Weighted clusters for the mixed-field Ising antiferromagnet on the hyperkagome lattice, g = 4, h = 1.2

Spins 1/2 with Pauli matrices X, Y, Z sit on the infinite hyperkagome lattice (corner-sharing triangles in three dimensions). Its 3D cell has six sites (A1 to A6), and A4(0,1,0) is A4 shifted by (0,1,0) cells. Each cell's twelve bonds are equivalent, with J = 1: A1–A2, A1–A3, A1–A4, A1–A5, A2–A4(0,1,0), A2–A5, A2–A6(1,1,0), A3–A4, A3–A5(0,0,1), A3–A6, A4–A6(1,0,0), A5–A6(0,0,−1).
H = Σ J ZᵢZⱼ − h Σ Xᵢ − g Σ Zᵢ counts each bond once, with g = 4 and h = 1.2. Bound the ground-state energy per site, e.

Bounds are rounded outwards (lower ones down, upper ones up). Unless stated otherwise, gaps and percentages come from the printed numbers.

Let z be the mean of ⟨ZZ⟩ over the bonds, x that of ⟨X⟩ over the sites and m that of ⟨Z⟩ over the sites. Then e = 2z − 1.2 x − 4m. A site's X term anticommutes with its half of its bonds plus its Z term, of norm 6. Their squares add, so e ≥ −√(1.2² + 6²) ≥ −6.1189.

Any state bounds e from above. These repeat a unit along the given cell vectors, perhaps with commuting or disjoint gates on top, so that interval arithmetic can evaluate them on the infinite lattice.
optimized unit | repeated by | e ≤
six unentangled spins | (1,0,0) (0,1,0) (0,0,1) | −2.6770
six spins with 12 commuting gates exp(−iθSᶻSᶻ), one a bond, in local axes | (1,0,0) (0,1,0) (0,0,1) | −2.7321
one 13-site and one 11-site cluster | (1,2,0) (1,1,2) (1,0,0) | −2.7211
one 13-site and one 11-site cluster joined by five 4-site gates | (1,2,1) (1,1,−1) (1,0,1) | −2.7427

For Anderson's cluster bound, spread one cell's total couplings, 12 for z, −7.2 for x and −24 for m, over the matching terms in a cluster, to make an operator W. Averaged over its symmetry copies, ⟨W⟩ = 6e in the ground state, so e ≥ λ/6 for its lowest eigenvalue λ. The weights can be tuned, and other terms added with weights that cancel over equivalent places, since neither changes that average. These are six of 44 clusters tried with tuned weights, each the best trade-off of bound and simplicity in its size range, except III, picked as a weaker contrast:
I, A1 with its four neighbours: A1, A2, A3, A4, A5
II, a triangle with four of its six neighbours: A1, A2, A5, A3, A3(0,0,−1), A4, A6(0,0,−1)
III, a bond with three of its five neighbours and two further sites: A1, A2, A5, A4, A4(0,1,0), A1(0,1,0), A2(0,−1,0)
IV, a triangle with its six neighbours: A1, A2, A5, A3, A4, A3(0,0,−1), A4(0,1,0), A6(0,0,−1), A6(1,1,0)
V, a triangle with its six neighbours and two further sites: A1, A2, A5, A3, A3(0,0,−1), A4, A6(0,0,−1), A4(0,1,0), A6(1,1,0), A3(0,1,0), A3(1,1,0)
VI, A1 with its four neighbours and eight further sites: A1, A2, A3, A4, A5, A6, A6(1,0,0), A6(0,0,−1), A6(1,1,0), A2(0,−1,0), A3(0,0,−1), A4(0,1,0), A5(0,0,1)

The table has certified lower bounds on e, with the number of free weights in brackets. The gap is from a row's best bound to the best trial state's energy, relative to that energy's magnitude, 2.7427.
cluster | sites | bonds | equal weights | tuned weights | added pair terms | added three-site terms | gap | seconds
I | 5 | 6 | −3.2697 | −2.7565 (3) | −2.7516 (7) | −2.7515 (11) | 0.32% | <0.1
II | 7 | 9 | −3.0441 | −2.7493 (10) | −2.7454 (38) | −2.7451 (134) | 0.088% | 1
III | 7 | 7 | −3.0150 | −2.7698 (9) | −2.7547 (34) | −2.7541 (106) | 0.42% | 1
IV | 9 | 12 | −2.9322 | −2.7459 (4) | −2.7452 (13) | −2.7451 (45) | 0.088% | 2
V | 11 | 14 | −2.9897 | −2.7458 (17) | −2.7447 (112) | not run | 0.073% | 42
VI | 13 | 18 | −2.9662 | −2.7450 (10) | −2.7440 (66) | not run | 0.047% | 45
On VI, tuned weights close 99% of the gap from −2.9662 and added pair terms 0.45%.

Number the sites of II from 1 to 7. Each row's terms share its weight evenly.
for | terms | equal weight | mean in a ground state of that W | tuned weight
z | 1–2, 2–3 | 8/3 | −0.054 | 3.38
z | 1–3 | 4/3 | −0.543 | 2.9
z | 1–4, 3–5 | 8/3 | −0.132 | 2.72
z | 1–6, 3–7 | 8/3 | −0.132 | 2.72
z | 4–6, 5–7 | 8/3 | 0.722 | 0.28
x | 1, 3 | −72/35 | 0.805 | −6.65
x | 2 | −36/35 | 0.301 | −0.46
x | 4, 5 | −72/35 | 0.475 | −0.05
x | 6, 7 | −72/35 | 0.475 | −0.04
m | 1, 3 | −48/7 | −0.044 | −16.59
m | 2 | −24/7 | 0.950 | −2.89
m | 4, 5 | −48/7 | 0.856 | −2.26
m | 6, 7 | −48/7 | 0.856 | −2.26
Equal weights let m be −0.044 on site 1 but 0.950 on the equivalent site 2. Tuning gives these two terms the weights −8.3 and −2.9, and both means become 0.630 in a mixture of the tuned W's lowest states. With these rounded weights, interval Cholesky factorization proves W ≥ −16.4958, so e ≥ −2.7493.

That optimum still tells apart operators that the lattice makes equivalent. Added terms equalize the sets (a), (b) and (c) in turn, each the best of up to four tried, using six of the 28 further free weights.
set | added terms | mean just before its turn | weight
(a) | Y₁Y₂, Y₂Y₃ | 0.131 | 0.516
(a) | Y₁Y₃ | 0.133 | −0.57
(a) | Y₁Y₄, Y₃Y₅ | 0.130 | −0.08
(a) | Y₁Y₆, Y₃Y₇ | 0.130 | −0.08
(a) | Y₄Y₆, Y₅Y₇ | 0.172 | 0.214
(b) | Z₁Z₇, Z₃Z₆ | 0.422 | −0.259
(b) | Z₂Z₄, Z₂Z₅ | 0.456 | 0.259
(c) | Z₁Z₅, Z₃Z₄ | 0.434 | −0.259
(c) | Z₂Z₆, Z₂Z₇ | 0.487 | 0.259
The 13 earlier weights are now 4.149, 1.67, 2.668, 2.668, 0.845, −6.691, −0.133, −0.188, −0.188, −15.001, −3.483, −2.758, −2.758. With this rounding, W ≥ −16.4798, so e ≥ −2.7467, a gain of 0.0026. With unrounded weights, the three steps bring 30%, 22% and 48% of the gain. The table's −2.7454 comes from a separate certificate, with all 38 free weights tuned to seven decimals.

The best lower bound is the table's entry for VI with added pair terms, whose certificate isn't printed. So −2.7440 ≤ e ≤ −2.7427. Diagonalizing 12 sites with periods (1,1,0) (1,0,1) (0,1,1) gives an uncertified −2.7444, which the lower bound rules out for the infinite lattice.

Retuning cluster V, without added terms, at other values of g gives these bounds, beside its uncertified means:
g | e ≥ | z | x | m
1 | −1.5892 | −0.23 | 0.81 | 0.17
2 | −1.8266 | −0.15 | 0.77 | 0.31
3 | −2.2029 | 0.04 | 0.76 | 0.45
5 | −3.4639 | 0.61 | 0.59 | 0.79
6 | −4.3092 | 0.78 | 0.46 | 0.89
8 | −6.1735 | 0.92 | 0.28 | 0.96
Used as a trial state at another g, the original ground state has energy e + (−m)(g − 4), which can't be below that row's bound. Since e ≤ −2.7427, g = 5 gives m ≤ (−3.4639 + 2.7427)/(−1) ≤ 0.722 and g = 3 gives m ≥ (−2.2029 + 2.7427)/1 ≥ 0.539.